Building Bazley's bound for ¹Σg⁺, ³Σu⁺ and ¹Σu⁺ in Li₂⁴⁺ beside a charge −1/2 (line, R = 1.25 bohr)

Two electrons move in the continuum around fixed point charges: Li(1), X and Li(2) lie on a line in that order, with spacing R, where R = 1.25. In atomic units Ĥ = h₁ + h₂ + 1/r₁₂, with h = −∇²/2 − 3/r_Li(1) + (1/2)/r_X − 3/r_Li(2). Energies omit the Coulomb energy among the centres, −2·(3/2)/1.25 + 9/2.5 = 1.2. The point group is D∞h, of whose rotations about the z axis only multiples of 45° are used to sort the states. In each of the sectors ¹Σg⁺ (totally symmetric), ³Σu⁺ (transforming like z) and ¹Σu⁺, the levels are E₀ ≤ E₁ ≤ …, with each multiplet counted once. Which configurations carry the lower bound on E₀?

Bounds are rounded outwards (lower ones down, upper ones up), and M's diagonal is rounded up with a margin. Gaps and percentages come from the printed numbers.

The states of h below −0.89 are counted by the eigenvalues above 1 of its Birman–Schwinger kernel. Expanding that in 1950 Sturmians, with a bound on the rest, shows that eigenvalue number 24 is at most 0.958, so there are only 23: 5×σg + 4×σu + 3×πu + 2×πg + δg + δu. Gaussian orbitals |i⟩ approximate those, and 2×σu + πu + 2×σg + πg more, marked °, allow for correlation. Bounds on their residuals prove h ≥ Σ eᵢ|i⟩⟨i| − 0.89(1 − P), where P projects on all 31. These are the main ones used below, with their radius about the centre of |charge|, their mean inverse distance from each kind of centre (which shows where they sit) and their e:

orbital | √⟨r²⟩ | ⟨1/r_Li(1)⟩ | ⟨1/r_X⟩ | e
1σg | 1.36 | 1.68 | 0.81 | −5.324
1σu | 1.38 | 1.71 | 0.79 | −5.282
2σg | 1.50 | 0.73 | 0.95 | −2.214
3σg | 2.6 | 0.54 | 0.50 | −1.793
2σu | 2.7 | 0.55 | 0.43 | −1.724
4σg | 3.4 | 0.39 | 0.44 | −1.145
5σg | 4.6 | 0.30 | 0.30 | −0.967
5σu° | 2.2 | 1.00 | 0.78 | −0.471
6σg° | 2.2 | 1.59 | 0.69 | −0.184
7σg° | 2.5 | 0.95 | 0.67 | −0.019
6σu° | 2.6 | 1.52 | 0.60 | 0.098

Without repulsion a configuration has its bare energy, the sum of its e. A state with an electron outside P is only known to lie above −5.324 − 0.89 = −6.214, a ceiling on every bound from these orbitals. Bazley's projection restores part of the repulsion: by Cauchy–Schwarz, 1/r₁₂ is at least the operator that is (Q r₁₂ Q)⁻¹ on a set Q of configurations and 0 elsewhere, so that replacement lowers every level. A bound is set either by an eigenvalue of the matrix inside Q or by something left outside. Q starts from the lowest configuration. Each later step adds the lowest one outside if that holds the bound down, and otherwise the one that gains most at that step. The first few give a certificate: with their bare energies D on a diagonal and a rounded matrix M ≥ Q r₁₂ Q, completing squares in D + M⁻¹ − x leaves as many negative ones as there are eigenvalues below x. That is done with the exact M⁻¹ and shown rounded, without terms under 0.0005, and rounding M and x can leave it a little below the table's row for the same configurations. The conclusions use each table's last row, and not these short certificates.

¹Σg⁺ has 7·8/2 (σg⊗σg) + 6·7/2 (σu⊗σu) + 4·5/2 (πu⊗πu) + 3·4/2 (πg⊗πg) + 1·2/2 (δg⊗δg) + 1·2/2 (δu⊗δu) = 67 configurations. From above, 128 correlated Gaussians give −10.2037, which leaves 0.4443 to recover from bare (1σg)².

added to Q | its bare energy | bound set by | E₀ ≥ | recovered
(1σg)² | −5.324 − 5.324 = −10.648 | (1σu)² | −10.564 | 18.9%
(1σu)² | −5.282 − 5.282 = −10.564 | Q's matrix | −10.219 | 96.6%
1σg 3σg | −5.324 − 1.793 = −7.117 | Q's matrix | −10.216 | 97.2%
1σg 2σg | −5.324 − 2.214 = −7.538 | Q's matrix | −10.214 | 97.7%
1σg 7σg° | −5.324 − 0.019 = −5.343 | Q's matrix | −10.212 | 98.1%
1σg 5σg | −5.324 − 0.967 = −6.291 | Q's matrix | −10.210 | 98.6%
1σu 5σu° | −5.282 − 0.471 = −5.753 | Q's matrix | −10.209 | 98.8%
all 67 |  | Q's matrix | −10.207 | 99.3%

For the first three, with x = −10.217:

rows of M | rows of M⁻¹, to four decimals | diagonal of D + M⁻¹ − x
1.647  −0.920  −0.220 | 0.8896  0.4915  0.0593 | 0.4586
−0.920  1.656  0.076 | 0.4915  0.8762  0.0156 | 0.5292
−0.220  0.076  2.671 | 0.0593  0.0156  0.3788 | 3.4788

The quadratic form is about 3.479(v₃ + 0.017v₁ + 0.004v₂)² + 0.529(v₂ + 0.928v₁)² + 0.0016v₁². Outside Q nothing is below 1σg 2σg at −7.538, so E₀ ≥ −10.217, against the table's −10.216. Ignoring everything outside Q, (1σg)² alone, with its own ⟨r₁₂⟩, would give the false −10.648 + 1/1.646 ≈ −10.040. Using only M's diagonal would give −10.041, which is 0.1627 above the upper bound.

³Σu⁺ has 7·6 (σg⊗σu) + 4·3 (πu⊗πg) + 1·1 (δg⊗δu) = 55 configurations. From above, 128 correlated Gaussians give −10.2022, which leaves 0.4038 to recover from bare 1σg 1σu.

added to Q | its bare energy | bound set by | E₀ ≥ | recovered
1σg 1σu | −5.324 − 5.282 = −10.606 | Q's matrix | −10.217 | 96.3%
1σu 2σg | −5.282 − 2.214 = −7.496 | Q's matrix | −10.215 | 96.8%
1σu 3σg | −5.282 − 1.793 = −7.075 | Q's matrix | −10.212 | 97.6%
1σu 7σg° | −5.282 − 0.019 = −5.301 | Q's matrix | −10.210 | 98.1%
1σu 5σg | −5.282 − 0.967 = −6.249 | Q's matrix | −10.209 | 98.3%
1σg 5σu° | −5.324 − 0.471 = −5.795 | Q's matrix | −10.208 | 98.6%
1σg 2σu | −5.324 − 1.724 = −7.048 | Q's matrix | −10.208 | 98.6%
all 55 |  | Q's matrix | −10.206 | 99.1%

For the first three, with x = −10.213:

rows of M | rows of M⁻¹, to four decimals | diagonal of D + M⁻¹ − x
2.571  −0.201  −0.208 | 0.3949  0.0431  0.0323 | 0.0019
−0.201  1.933  −0.123 | 0.0431  0.5235  0.0271 | 3.2405
−0.208  −0.123  2.708 | 0.0323  0.0271  0.3730 | 3.5110

The quadratic form is about 3.511(v₃ + 0.009v₁ + 0.008v₂)² + 3.240(v₂ + 0.013v₁)² + 0.0011v₁². Outside Q nothing is below 1σg 2σu at −7.048, so E₀ ≥ −10.213, against the table's −10.212.

¹Σu⁺ has 7·6 (σg⊗σu) + 4·3 (πu⊗πg) + 1·1 (δg⊗δu) = 55 configurations. From above, 128 correlated Gaussians give −8.8887, which leaves 1.7173 to recover from bare 1σg 1σu.

added to Q | its bare energy | bound set by | E₀ ≥ | recovered
1σg 1σu | −5.324 − 5.282 = −10.606 | Q's matrix | −9.238 | 79.7%
1σu 2σg | −5.282 − 2.214 = −7.496 | Q's matrix | −9.220 | 80.7%
1σu 6σg° | −5.282 − 0.184 = −5.466 | Q's matrix | −9.208 | 81.4%
1σg 6σu° | −5.324 + 0.098 = −5.226 | Q's matrix | −9.191 | 82.4%
1σg 2σu | −5.324 − 1.724 = −7.048 | Q's matrix | −9.176 | 83.3%
1σu 3σg | −5.282 − 1.793 = −7.075 | Q's matrix | −9.161 | 84.1%
1σu 4σg | −5.282 − 1.145 = −6.427 | Q's matrix | −9.147 | 85.0%
all 55 |  | Q's matrix | −9.039 | 91.2%

For the first three, with x = −9.21:

rows of M | rows of M⁻¹, to four decimals | diagonal of D + M⁻¹ − x
0.732  −0.154  −0.114 | 1.4050  0.1238  0.0825 | 0.0090
−0.154  1.854  −0.159 | 0.1238  0.5537  0.0468 | 2.2677
−0.114  −0.159  2.181 | 0.0825  0.0468  0.4662 | 4.2102

The quadratic form is about 4.210(v₃ + 0.020v₁ + 0.011v₂)² + 2.267(v₂ + 0.054v₁)² + 0.0007v₁². Outside Q nothing is below 1σu 3σg at −7.075, so E₀ ≥ −9.21, against the table's −9.208.

Taking out of the full Q every configuration with an orbital of one symmetry lowers the bounds by:

orbitals | ¹Σg⁺ | ³Σu⁺ | ¹Σu⁺
σg | 0.441 (to bare (1σg)²) | 0.400 (to bare 1σg 1σu) | 1.567 (to bare 1σg 1σu)
σu | 0.357 (to bare (1σu)²) | 0.400 (to bare 1σg 1σu) | 1.567 (to bare 1σg 1σu)
πu | 0.001 | under 0.001 | 0.032
πg | under 0.001 | under 0.001 | 0.032
δg | under 0.001 | under 0.001 | under 0.001
δu | under 0.001 | under 0.001 | under 0.001

The full bounds took 26 s. In the vector that attains each (uncertified), the slack comes from the projected repulsion and from replacing h by e. Those two parts reach from the unrounded bound up to that vector's own true energy, and so need not add up to the gap to the Gaussians' upper bound. That gap is also given relative to the ionization energy (the ion's ground energy, from a separate trial function, less this level's upper bound: −5.323 + 10.203 = 4.880 for ¹Σg⁺, −5.323 + 10.202 = 4.879 for ³Σu⁺, −5.323 + 8.888 = 3.565 for ¹Σu⁺).

sector | leading weights | true − projected repulsion | ⟨h₁ + h₂⟩ − bare | gap
¹Σg⁺ | (1σg)² 0.539, (1σu)² 0.459, 1σg 2σg 0.00013 | 0.4019 − 0.4010 = 0.0009 | 0.0024 | 0.0033 (0.068%)
³Σu⁺ | 1σg 1σu 0.999, 1σu 2σg 0.00016 | 0.4001 − 0.3993 = 0.0008 | 0.0024 | 0.0038 (0.078%)
¹Σu⁺ | 1σg 1σu 0.979, 1σu 2σg 0.0068, 1σg 2σu 0.0037 | 1.6396 − 1.4841 = 0.1555 | 0.0153 | 0.1503 (4.2%)